The saturation field of the spin-1 Heisenberg comb

Each cell n ∈ ℤ has spins aₙ and bₙ of length 1 (ħ = 1), and

H = H₀ − h Sᶻ_total, with H₀ = Σₙ [aₙ·aₙ₊₁ + aₙ·bₙ].

Bracket h_sat, the least h at which the polarized state is a ground state.

Upper bounds are rounded up.

The polarized state has ⟨H₀⟩ = 2 per cell. A magnon (one spin lowered by a step) of momentum k costs an eigenvalue of h + T, where the Hermitian matrix T has

T_aa = −3 + 2 cos k, T_bb = −1, T_ab = 1.

With u = cos k, det(h + T) = h² + 2uh − 4h − 2u + 2. This is h(h − 2) at k = 0 and h² − 6h + 4 at k = π. Over all k, the largest root in h occurs at k = π. Below it a magnon lowers the energy, so h_sat ≥ h₁ = 3 + √5 ≈ 5.236068.

For each spin let ν = s − Sᶻ and β = S⁺/√(2s). Then, summing the quadratic form over sites, H = const + β†(h + T)β + V, with

V = Σₙ [ν(aₙ)ν(aₙ₊₁) + ν(aₙ)ν(bₙ) + (h − 3) ν(aₙ)(ν(aₙ) − 1)/2 + (h − 1) ν(bₙ)(ν(bₙ) − 1)/2].

Every part is nonnegative at h₁, so h_sat = h₁ exactly.

For comparison, H is the sum of the translates of

K = a₁·a₂ + a₁·b₁ − h[(1/2) (aᶻ₁ + aᶻ₂) + bᶻ₁],

whose polarized state lies below all its states with 1, 2, 3 and 4 magnons beyond h ≈ 5.562, 4.717, 2.788 and 1.785 respectively (no larger number needs more than the highest of these), so h_sat ≤ 5.562. Adding to K the best terms that cancel between translates gives 5.23607.

With coupling g on aₙ·bₙ, the cluster b₁…b₃ confirms each h₁ as h_sat to 0.00001:

g | h₁ | reached at
−1 | 1 + √5 ≈ 3.2361 | k = π
0.25 | (9 + √65)/4 ≈ 4.2656 | k = π
0.5 | (5 + √17)/2 ≈ 4.5616 | k = π
1.5 | 6 | k = π
2 | 4 + 2√2 ≈ 6.8284 | k = π
3 | 5 + √13 ≈ 8.6056 | k = π